Moment hierarchy for the spin-1 Heisenberg model on a modulated simple cubic lattice, J = (−0.3, −0.4, 0.5, −1)

Spins 1 sit on an infinite simple cubic lattice with a periodic pattern of couplings. Its 3D cell has eight sites (A1 to A8), and A3(0,1,0) is A3 shifted by (0,1,0) cells. Each cell's 24 bonds form four symmetry classes:
class 1, J₁ = −0.3: A1–A4, A1–A6, A2–A3(0,1,0), A2–A7(0,0,1), A3–A8(0,0,1), A4–A5, A5–A6, A7–A8(0,1,0) (making squares)
class 2, J₂ = −0.4: A1–A4(0,1,0), A1–A6(0,0,1), A2–A3, A2–A7, A3–A8, A4–A5(0,0,1), A5–A6(0,−1,0), A7–A8 (making squares)
class 3, J₃ = 0.5: A1–A2, A3–A4, A5–A8, A6–A7 (making dimers)
class 4, J₄ = −1: A1–A8(1,0,1), A2–A5(−1,1,0), A3–A6(−1,0,0), A4–A7(1,−1,1) (making dimers)
H = Σ J Sᵢ·Sⱼ counts each bond once, with ħ = 1. Bound the ground-state energy per site, e.

Bounds and proved ranges are rounded outwards (lower ends down, upper ends up), and a tiny safety margin can shift even round values. Gaps and percentages come from the printed numbers.

Let c₁, c₂, c₃, c₄ be the means of ⟨S·S⟩ over each class. Then e = −0.3 c₁ − 0.4 c₂ + 0.25 c₃ − 0.5 c₄. Adding angular momenta shows −c₁ ≥ −1 on a bond, −c₂ ≥ −1 on a bond, c₃ ≥ −2 on a bond and −c₄ ≥ −1 on a bond. Multiplying by 0.3, 0.4, 0.25 and 0.5 and summing gives e ≥ −1.7000.

Any state bounds e from above. These repeat a unit along the given cell vectors, perhaps with commuting or disjoint gates on top, so that interval arithmetic can evaluate them on the infinite lattice.
optimized unit | repeated by | e ≤
16 unentangled spins | (2,−1,1) (0,1,0) (0,0,1) | −1.45 + 10⁻⁶
16 spins with 48 commuting gates exp(−iθSᶻSᶻ), one a bond, in local axes | (2,−1,1) (0,1,0) (0,0,1) | −1.4734
two 8-site clusters | (2,−1,1) (0,1,0) (0,0,1) | −1.4718
two 8-site clusters joined by four 3-site and one 2-site gate | (2,−1,1) (0,1,0) (0,0,1) | −1.4753

The matrix ⟨P†Q⟩ over any list of operators is positive semidefinite in every state. A ground state averaged over symmetries keeps its energy, so entries can be equated under translations and 16 point operations, and many vanish or coincide by spin symmetries and time reversal. Optimizing over the remaining entries, or moments, is a semidefinite program, whose dual certificate is verified in interval arithmetic. The list is centred on A1, with 1 included, and reach is the sum of an operator's sites' distances from the centre, in bonds. For example, with A1, A4, A4(0,1,0) as sites 0 to 2, the matrix's real part, summed over components, includes
P \ Q | S₀ | S₁ | S₂ | iS₀×S₁ | iS₀×S₂
S₀ | 2 | c₁ | c₂ | −c₁ | −c₂
S₁ | c₁ | 2 | ⟨S₁·S₂⟩ | c₁ | 0
S₂ | c₂ | ⟨S₁·S₂⟩ | 2 | 0 | c₂
iS₀×S₁ | −c₁ | c₁ | 0 | 4 − c₁ − ⟨(S₀·S₁)²⟩ | 2⟨S₁·S₂⟩ − Re⟨(S₀·S₁)(S₀·S₂)⟩
iS₀×S₂ | −c₂ | 0 | c₂ | 2⟨S₁·S₂⟩ − Re⟨(S₀·S₁)(S₀·S₂)⟩ | 4 − c₂ − ⟨(S₀·S₂)²⟩

rung | operators added (how many) | moments | e ≥ | relative gap to −1.4753 | uncertified c₁, c₂, c₃, c₄ | seconds
1 | Sᵢ to reach 1 (7) | 12 | −2.9001 | 97% | 2.00, 2.00, −2.00, 2.00 | <0.1
2 | Sᵢ to reach 2 (25) | 51 | −2.9001 | 97% | 2.00, 2.00, −2.00, 2.00 | <0.1
3 | Sᵢ·Sⱼ on bonds to reach 3 (36) | 208 | −2.9001 | 97% | 2.00, 2.00, −2.00, 2.00 | <0.1
4 | Sᵢ×Sⱼ on bonds to reach 1 (6) | 208 | −1.5199 | 3.0% | 0.98, 0.98, −1.37, 0.99 | <0.1
5 | rank-2 SᵢSⱼ on bonds to reach 1 (6) | 208 | −1.5199 | 3.0% | 0.98, 0.98, −1.37, 0.99 | <0.1
6 | products of spins two steps apart to reach 2 (99) | 1000 | −1.4984 | 1.6% | 0.98, 0.98, −1.29, 0.99 | 0.7
7 | three-spin products to reach 2 (60) | 1149 | −1.4954 | 1.4% | 0.98, 0.98, −1.28, 0.99 | 2
8 | Sᵢ to reach 4 (129); Sᵢ×Sⱼ on bonds to reach 3 (36); rank-2 SᵢSⱼ on bonds to reach 3 (36) | 3955 | −1.4863 | 0.75% | 0.98, 0.98, −1.24, 0.98 | 25
Rank 2 is the symmetric traceless part of the tensor product, and pairs two steps apart get all three products. Three-spin products live on connected triples, as Sᵢ(Sⱼ·Sₖ) and Sᵢ·(Sⱼ×Sₖ). The levels of a bond require −c₁ ≥ −1, but rungs 1, 2 and 3 have −2.00, −2.00 and −2.00. Rung 4 has −0.98.

Starting from rung 7's −1.4954, each group of operators is either dropped or extended by one shell, and the extensions' gains were used to choose rung 8:
operators | e ≥ if dropped | next reach (how many) | moments | e ≥ if extended
Sᵢ | −1.5053 | 3 (63) | 1905 | −1.4902
Sᵢ·Sⱼ on bonds | −1.4970 | 5 (114) | 2209 | −1.4952
Sᵢ×Sⱼ on bonds | −1.5021 | 3 (36) | 1873 | −1.4937
rank-2 SᵢSⱼ on bonds | −1.4954 | 3 (36) | 1873 | −1.4954
products of spins two steps apart | −1.5132 | not run | – | –
three-spin products | −1.4984 | not run | – | –
Dropping products of spins two steps apart costs most, 0.0178 or 89% of that rung's gap. Of the extensions that were run, that of Sᵢ gains most, 0.0052 or 26% of that rung's gap. Adding Sᵢ×Sⱼ on bonds gained 1.3802 at first, but only 0.0067 of that is lost by dropping them now.

Rung 8 raises the −1.7000 worked out above to −1.4863, with a separate certificate that isn't printed. So −1.4863 ≤ e ≤ −1.4753, which is 0.0253 to 0.0363 below the unentangled state's −1.45. Quantum Monte Carlo on 1152 sites at temperature 1/20 gives an uncertified −1.4779 ± 0.0004, 76% of the way from the lower bound to the upper. Minimizing and maximizing a mean under rung 7 and e ≤ −1.4753 bounds it too.
symmetry-averaged mean | rung 8, uncertified | best trial state | proved range
c₁ | 0.977 | 0.980 | ≥ 0.902
c₂ | 0.977 | 0.980 | ≥ 0.910
c₃ | −1.242 | −1.191 | not run
c₄ | 0.983 | 0.984 | ≥ 0.926
S·S on A1–A3 (2 steps) | −1.023 | not run | −1.112 to −0.931
S·S on A1–A5 (2 steps) | 0.972 | not run | ≥ 0.793
S·S on A1–A8 (3 steps) | −0.995 | not run | −1.238 to −0.658
S·S on A1–A2(1,0,0) (3 steps) | 0.977 | not run | not run
S·S on A1–A1(1,0,0) (4 steps) | −0.999 | not run | not run

At other values of the spin S, rung 7 and a state with commuting gates, its repeating unit and angles chosen afresh for each row, give these bounds, beside the rung's uncertified means, all divided by S²:
S | e/S² ≥ | e/S² ≤ | relative gap | c₁ | c₂ | c₃ | c₄ | S·S on A1–A3
1/2 | −1.5581 | −1.5020 | 3.7% | 0.93 | 0.94 | −1.70 | 0.96 | −1.08
3/2 | −1.4783 | −1.4651 | 0.90% | 0.99 | 0.99 | −1.17 | 0.99 | −1.03
2 | −1.4705 | −1.4612 | 0.64% | 0.99 | 0.99 | −1.12 | 0.99 | −1.02
5/2 | −1.4661 | −1.4589 | 0.49% | 0.99 | 0.99 | −1.10 | 1.00 | −1.02
3 | −1.4632 | −1.4573 | 0.40% | 0.99 | 0.99 | −1.08 | 1.00 | −1.02